The octupole polarizability of a well with a hard wall, in two dimensions

One particle moves in the 2D continuum with H = −½∇² + V and V = 4r²/(1 − r²)² − 4/(1 − r²) for r < 1, with a hard wall at r = 1. The positive function ψ = (1 − r²)² solves Hψ = Eψ with E = 0, and so is the ground state. For W = r³ cos 3φ, bound α = 2⟨Wψ|(H − E)⁻¹|Wψ⟩/⟨ψ|ψ⟩ from both sides, using only averages in ψ. Bounds are rounded outwards. Widths are taken from the printed bounds; other table entries, intermediate steps and diagnostics use unrounded values.

As an exception, percentages come from the printed numbers.

The density ψ² has ⟨r⁴⟩ = 1/21, ⟨r⁶⟩ = 1/56 and ⟨r⁸⟩ = 1/126. With u = rψ′/ψ, ⟨u²r⁴⟩ = 16/21, ⟨u²r⁶⟩ = 10/21 and ⟨u²r⁸⟩ = 20/63, and by parts ⟨2urᵏ⟩ = −(k + 2)⟨rᵏ⟩. The angular factor Y = cos 3φ has mean square 1/2, and −r²∇²Y = 9Y.

For a trial response Fψ, the energy above E is ½⟨|∇F|²⟩, so Hylleraas's principle reads α ≥ ⟨4FW − |∇F|²⟩. With F = f(r)Y this is (1/2)⟨4fr³ − f′² − 9f²/r²⟩. The best multiple of r³ gives Kirkwood's α ≥ (1/2)×(1/28)²/(6/7) = 1/1344 ≈ 0.0007440. Adding r⁵ gives the matrix [6/7, 3/7; 3/7, 17/63] and source v = (1/28, 1/63), so f = 5r³/84 − r⁵/28 and α ≥ (1/2)×(11/7056) = 11/14112 ≈ 0.00077947.

From above, take any flow J that carries the induced charge, −∇·(ψ²J) = 2ψ²W. Then ⟨4FW − |∇F|²⟩ = ⟨|J|² − |J − ∇F|²⟩, so α ≤ ⟨|J|²⟩ (Thomson's principle), with no need for a gap. For J = aY r̂ + br∇Y, any a(r) fixes 9b = 2r⁴ + ra′ + (1 + 2u)a, and α ≤ (1/2)⟨a² + 9b²⟩. A purely angular flow gives α ≤ (2/9)⟨r⁸⟩ = 1/567 ≈ 0.001764. For a = cr², the bound is (1/18)[2/63 − 2×(5/28)c + Bc²], with B = 4×(16/21) − 18×(1/21) = 46/21. At c = 15/184 it is α ≤ 797/834624 ≈ 0.0009550. Two terms have B = [46/21, 25/21; 25/21, 47/63] and the source 5v, so a = 5r²/28 − 5r⁴/28 and α ≤ 11/14112 ≈ 0.00077948.

With n terms on each side (powers 3, 5, 7, 9, … in f, and one lower in a):
n | ms | α ≥ | α ≤ | width/α
1 | 0.6 | 0.000744 | 0.000955 | 27%
2 | 2 | 11/14112 | 11/14112 | 0

The bounds meet, so J = ∇F and α is exact. Kirkwood's value, 1/1344, is 4.5% too low. Read backwards with the last row, Unsöld's α ≤ 2⟨W²⟩/Δ limits the gap Δ from E to this channel's spectrum to at most 22.91.